Gap between bands −2 and −1 in the continuum model of graphene twisted by 1°, with a 20 meV bias

Write wave vectors in the basis of two unit moiré reciprocal vectors, the second 60° anticlockwise of the first, so that G has integer entries and K = (1/3, 1/3). In one valley and in meV, layer 1 has 300 σ·p + 10 with p = k + G + K, and layer 2 has 300 σ·p − 10 with p = k + G − K. Tunnelling from 2 to 1 is T = Σ (40 + 100 σ·n) exp(iq·r), over q = (−1/3, −1/3), (2/3, −1/3), (−1/3, 2/3), where n is q's direction turned anticlockwise by 90°. Number the bands in order as …, −1, 1, …, continuing from the bare cones. Bound Δ = min E₋₁(k) − max E₋₂(k).

Bounds, including those on ‖W‖ and |k| below, are rounded outwards (lower ones down, upper ones up). Percentages and bounds on Δ come from the printed numbers.

T is 40 times one sum of three phases on its diagonal, and 100 times two others off it, and the three sums' squared sizes add up to 9. So W, which is all of H but the kinetic term, has ‖W‖ ≤ 3√(40² + 100²) + 10 ≤ 334.

H has no lowest level, so a truncated matrix A gives no bound by itself. In the window |E| < 150, and for |k| ≤ 0.578, an omitted wave keeps a margin d = 300(|G ± K| − 0.578) − 334 − 150. If every d is positive, the omitted block of H − E has an inverse between ±1/d, even while W is being switched on. So by the Schur complement, with N states kept, bands −2 and −1 lie between levels N/2 − 1 and N/2 of A − R and the same levels of A + R, where R = Σ W|p⟩⟨p|W/d over the omitted states. A bound counts only if it falls inside the window. Where a coarse search puts the edges:

states | least d | E₋₂ at (1/18, 1/18), in A | certified | E₋₁ at Γ, in A | certified
24 | 300(√(7/3) − 0.578) − 484 ≈ −199 | −72.44 | no bound | −1.54 | no bound
48 | 300(√(13/3) − 0.578) − 484 ≈ −33 | −71.57 | no bound | −1.51 | no bound
108 | 300(√(25/3) − 0.578) − 484 ≈ 209 | −71.568 | [−71.572, −71.565] | −1.559 | [−1.562, −1.555]

In A, E₋₂ is too low with 24 states, and E₋₁ is too high with 24 or 48 states. Threefold rotations leave 1/3 of the zone, a polygon with corners Γ = (0, 0), M′ = (1/2, −1/2), M = (0, 1/2), K′ = (2/3, −1/3) and K = (1/3, 1/3).

k | bare cones | E₋₂ | E₋₁
Γ | −173, −173 | [−74.0, −73.8] | [−1.6, −1.5]
M′ | −87, −87 | [−114.6, −114.4] | [−0.9, −0.7]
K | −173, 0 | [−117.6, −117.4] | [−0.3, −0.1]
K′ | −173, 0 | [−125.1, −124.8] | [0.0, 0.2]

A is affine in k. On a triangle, the top Ritz value of A + R in the centre's states up to band −2 is convex, and so greatest at a corner. Six triangles give E₋₂ ≤ −45.0:

corners | top Ritz value there
Γ, M, (1/6, 1/6) | −45.2, −108.1, −85.0
Γ, (1/3, −1/6), K | −46.2, −72.2, −100.6
Γ, M′, (1/3, −1/6) | −45.0, −107.6, −86.2
(1/6, 1/6), M, K | −84.8, −109.1, −112.5
(1/3, −1/6), M′, K′ | −85.7, −109.2, −120.1
(1/3, −1/6), K′, K | −80.2, −113.6, −91.0

For E₋₁, add to A − R a large multiple of the projector on the centre's states up to band −2. By its rank, the least eigenvalue is still at most the level that bounds E₋₁. That is concave, and so least at a corner. Six triangles give E₋₁ ≥ −29.9:

corners | least eigenvalue there
Γ, M, (1/6, 1/6) | −24.9, −16.6, −2.9
Γ, (1/3, −1/6), K | −23.4, −14.9, −29.9
Γ, M′, (1/3, −1/6) | −24.2, −17.3, −3.8
(1/6, 1/6), M, K | −7.1, −6.4, −6.0
(1/3, −1/6), M′, K′ | −7.0, −7.2, −5.7
(1/3, −1/6), K′, K | −10.0, −14.7, −28.2

Conversely, E₋₂ ≥ −71.150 at (5/64, 0), found by the bisection below, and E₋₁ ≤ −1.555 at Γ, so Δ ≤ 69.595. The slack is the distance to that, as a share of its size. Now bisect the worst cell repeatedly, each half keeping its parent's bound if that is better.

triangles | max E₋₂ ≤ | min E₋₁ ≥ | Δ ≥ | slack | time
6 + 6 | −45.0 | −29.9 | 15.1 | 78% | 0.2 s
24 + 24 | −69.6 | −7.8 | 61.8 | 11% | 1.1 s
100 + 100 | −71.0 | −2.7 | 68.3 | 1.9% | 4.4 s
100 + 400 | −71.097 | −1.598 | 69.499 | 0.14% | 12 s

So 69.499 ≤ Δ ≤ 69.595 meV. Discarding the cells whose bounds rule them out puts the maximum within 0.074 of (5/64, 0), up to symmetry.